Mean-field theory and entanglement in the XYZ model on a triangle

Each site has a spin ½ with Pauli matrices X, Y, Z, and a string is a product of these. Is the lowest energy of a product of single-site states also a lower bound on the lowest eigenvalue E₀?
  (a) H = −X₁X₂ − 2X₁X₃ − 2X₂X₃ − 4Y₁Y₂ − 2Y₁Y₃ − 2Y₂Y₃ + 4Z₁Z₂ + Z₁Z₃ + Z₂Z₃
  (b) H = 2X₁X₂ − X₁X₃ − X₂X₃ + 2Y₁Y₂ − Y₁Y₃ + 2Y₂Y₃ + 3Z₁Z₂ + 2Z₁Z₃ + 2Z₂Z₃
  (c) H = −X₁X₂ − X₁X₃ − X₂X₃ − 2Y₁Y₂ − 2Y₁Y₃ − 2Y₂Y₃ + Z₁Z₂ + Z₁Z₃ + Z₂Z₃

Bounds are rounded outwards (lower ones down, upper ones up). Percentages come from the rounded numbers as printed.

(a) Such a product, with Bloch vectors (xᵢ, yᵢ, zᵢ), has the energy E = −x₁x₂ − 2x₁x₃ − 2x₂x₃ − 4y₁y₂ − 2y₁y₃ − 2y₂y₃ + 4z₁z₂ + z₁z₃ + z₂z₃. Each vector has length at most 1, so with one Lagrange multiplier for each site,
  L = 6(x₁² + y₁² + z₁²) + 6(x₂² + y₂² + z₂²) + 4(x₃² + y₃² + z₃²) ≤ 16,
and completing the squares gives
  2E + L = (−x₁ − x₂ + 2x₃)² + (1/5)(5x₁ − 2x₂)² + (21/5)x₂² + (−y₁ − y₂ + 2y₃)² + 5(y₁ − y₂)² + (1/4)(z₁ + z₂ + 4z₃)² + (1/92)(23z₁ + 15z₂)² + (76/23)z₂².
So every product of single-site states, and every mixture of them, has E ≥ −8.

Now allow entanglement, and take the state (unnormalized, with Z = 1 on ↑):
  4|↑↑↓⟩ + 6|↑↓↑⟩ + 2|↑↓↓⟩ + 6|↓↑↑⟩ + 2|↓↑↓⟩ + |↓↓↑⟩ − |↓↓↓⟩ on sites 1, 2 and 3, with ⟨X₁X₂⟩ = 36/49, ⟨X₁X₃⟩ = ⟨X₂X₃⟩ = 20/49, ⟨Y₁Y₂⟩ = 44/49, ⟨Y₁Y₃⟩ = ⟨Y₂Y₃⟩ = 32/49, ⟨Z₁Z₂⟩ = −31/49, ⟨Z₁Z₃⟩ = ⟨Z₂Z₃⟩ = −8/49
This gives ⟨H⟩ = −36/49 − 2·(20/49) − 2·(20/49) − 4·(44/49) − 2·(32/49) − 2·(32/49) + 4·(−31/49) − 8/49 − 8/49 = −80/7 ≤ −11.4285. That is 43% deeper than the bound on products. So mean-field theory gives no lower bound, and every ground state is entangled.

On any set of mutually anticommuting strings P, Σ⟨P⟩² ≤ 1, because the operator Σ⟨P⟩P has the mean Σ⟨P⟩² and squares to that same number. These inequalities can be added with weights. The weighted sets
  7 × {X₂X₃, Y₁Y₂, Z₁Z₃}
  4 × {X₁X₃, Y₁Y₂, Z₂Z₃}
  3 × {X₁X₂, Y₁Y₃, Z₂Z₃}
  5 × {X₂X₃, Y₁Y₃, Z₁Z₂}
  8 × {X₁X₃, Y₂Y₃, Z₁Z₂}
add up to 3⟨X₁X₂⟩² + 12⟨X₁X₃⟩² + 12⟨X₂X₃⟩² + 11⟨Y₁Y₂⟩² + 8⟨Y₁Y₃⟩² + 8⟨Y₂Y₃⟩² + 13⟨Z₁Z₂⟩² + 7⟨Z₁Z₃⟩² + 7⟨Z₂Z₃⟩² ≤ 27. By Cauchy–Schwarz, with each squared coupling divided by its coefficient in that sum,
  ⟨H⟩² ≤ 27·(1/3 + 4/12 + 4/12 + 16/11 + 4/8 + 4/8 + 16/13 + 1/7 + 1/7) = 134352/1001,
so all states have ⟨H⟩ ≥ −11.5853.

Hence −11.5853 ≤ E₀ ≤ −11.4285, a gap of 1.4% of the trial energy's depth below the spectrum's mean (at 0). Numerically (uncertified) E₀ ≈ −11.4701, so the lower bound has 73% of the slack.

(b) Here E = 2x₁x₂ − x₁x₃ − x₂x₃ + 2y₁y₂ − y₁y₃ + 2y₂y₃ + 3z₁z₂ + 2z₁z₃ + 2z₂z₃. With
  L = 3(x₁² + y₁² + z₁²) + 4(x₂² + y₂² + z₂²) + 3(x₃² + y₃² + z₃²) ≤ 10,
we have
  2E + L = (y₁ + 2y₂ + y₃)² + 2(y₁ − y₃)² + (1/3)(3x₁ + 2x₂ − x₃)² + (1/24)(8x₂ − x₃)² + (21/8)x₃² + (1/3)(3z₁ + 3z₂ + 2z₃)² + z₂² + (5/3)z₃².
So every product of single-site states has E ≥ −5.

Now allow entanglement, and take the state:
  |↑↑↑⟩ + 5|↑↓↓⟩ − 4|↓↑↓⟩ + 2|↓↓↑⟩ on sites 1, 2 and 3, with ⟨X₁X₂⟩ = ⟨Z₁Z₂⟩ = −18/23, ⟨X₁X₃⟩ = 6/23, ⟨Y₁Y₂⟩ = −22/23, ⟨Y₁Y₃⟩ = 14/23, ⟨Z₁Z₃⟩ = −6/23, ⟨X₂X₃⟩ = −3/23, ⟨Y₂Y₃⟩ = −13/23, ⟨Z₂Z₃⟩ = 3/23
This gives ⟨H⟩ = 2·(−18/23) − 6/23 + 3/23 + 2·(−22/23) − 14/23 + 2·(−13/23) + 3·(−18/23) + 2·(−6/23) + 2·(3/23) = −183/23 ≤ −7.9565. That is 59% deeper than the bound on products, so the ground state is entangled.

The weighted sets
  5 × {X₂X₃, Y₁Y₂, Z₁Z₃}
  1 × {X₁X₃, Y₁Y₂, Z₂Z₃}
  5 × {X₁X₂, Y₁Y₃, Z₂Z₃}
  1 × {X₁X₂, Y₂Y₃, Z₁Z₃}
  7 × {X₁X₃, Y₂Y₃, Z₁Z₂}
add up to 6⟨X₁X₂⟩² + 8⟨X₁X₃⟩² + 5⟨X₂X₃⟩² + 6⟨Y₁Y₂⟩² + 5⟨Y₁Y₃⟩² + 8⟨Y₂Y₃⟩² + 7⟨Z₁Z₂⟩² + 6⟨Z₁Z₃⟩² + 6⟨Z₂Z₃⟩² ≤ 19. By Cauchy–Schwarz,
  ⟨H⟩² ≤ 19·(4/6 + 1/8 + 1/5 + 4/6 + 1/5 + 4/8 + 9/7 + 4/6 + 4/6) = 79439/840,
so all states have ⟨H⟩ ≥ −9.7248.

Hence −9.7248 ≤ E₀ ≤ −7.9565, a gap of 22% of the trial energy's depth below the spectrum's mean (at 0). Numerically E₀ ≈ −7.9764, so the lower bound has 99% of the slack.

(c) Here E = −x₁x₂ − x₁x₃ − x₂x₃ − 2y₁y₂ − 2y₁y₃ − 2y₂y₃ + z₁z₂ + z₁z₃ + z₂z₃. With
  L = 4(x₁² + y₁² + z₁²) + 4(x₂² + y₂² + z₂²) + 4(x₃² + y₃² + z₃²) ≤ 12,
we have
  2E + L = (2y₁ − y₂ − y₃)² + 3(y₂ − y₃)² + (1/4)(4x₁ − x₂ − x₃)² + (5/12)(3x₂ − x₃)² + (10/3)x₃² + (1/4)(4z₁ + z₂ + z₃)² + (3/20)(5z₂ + z₃)² + (18/5)z₃².
So every product of single-site states has E ≥ −6.

Now allow entanglement, and take the state:
  |↑↑↑⟩ − 3|↑↓↓⟩ − 3|↓↑↓⟩ − 3|↓↓↑⟩ on sites 1, 2 and 3, with ⟨X₁X₂⟩ = ⟨X₁X₃⟩ = ⟨X₂X₃⟩ = 3/7, ⟨Y₁Y₂⟩ = ⟨Y₁Y₃⟩ = ⟨Y₂Y₃⟩ = 6/7, ⟨Z₁Z₂⟩ = ⟨Z₁Z₃⟩ = ⟨Z₂Z₃⟩ = −2/7
This gives ⟨H⟩ = −3/7 − 3/7 − 3/7 − 2·(6/7) − 2·(6/7) − 2·(6/7) − 2/7 − 2/7 − 2/7 = −51/7 ≤ −7.2857. That is 21% deeper than the bound on products, so the ground state is entangled.

The weighted sets
  1 × {X₂X₃, Y₁Y₂, Z₁Z₃}
  1 × {X₁X₂, Y₁Y₃, Z₂Z₃}
  1 × {X₁X₃, Y₂Y₃, Z₁Z₂}
add up to ⟨X₁X₂⟩² + ⟨X₁X₃⟩² + ⟨X₂X₃⟩² + ⟨Y₁Y₂⟩² + ⟨Y₁Y₃⟩² + ⟨Y₂Y₃⟩² + ⟨Z₁Z₂⟩² + ⟨Z₁Z₃⟩² + ⟨Z₂Z₃⟩² ≤ 3. By Cauchy–Schwarz,
  ⟨H⟩² ≤ 3·(1 + 1 + 1 + 4 + 4 + 4 + 1 + 1 + 1) = 54,
so all states have ⟨H⟩ ≥ −3√6 ≥ −7.3485.

Hence −7.3485 ≤ E₀ ≤ −7.2857, a gap of 0.86% of the trial energy's depth below the spectrum's mean (at 0). Numerically E₀ ≈ −7.2915, so the lower bound has 91% of the slack.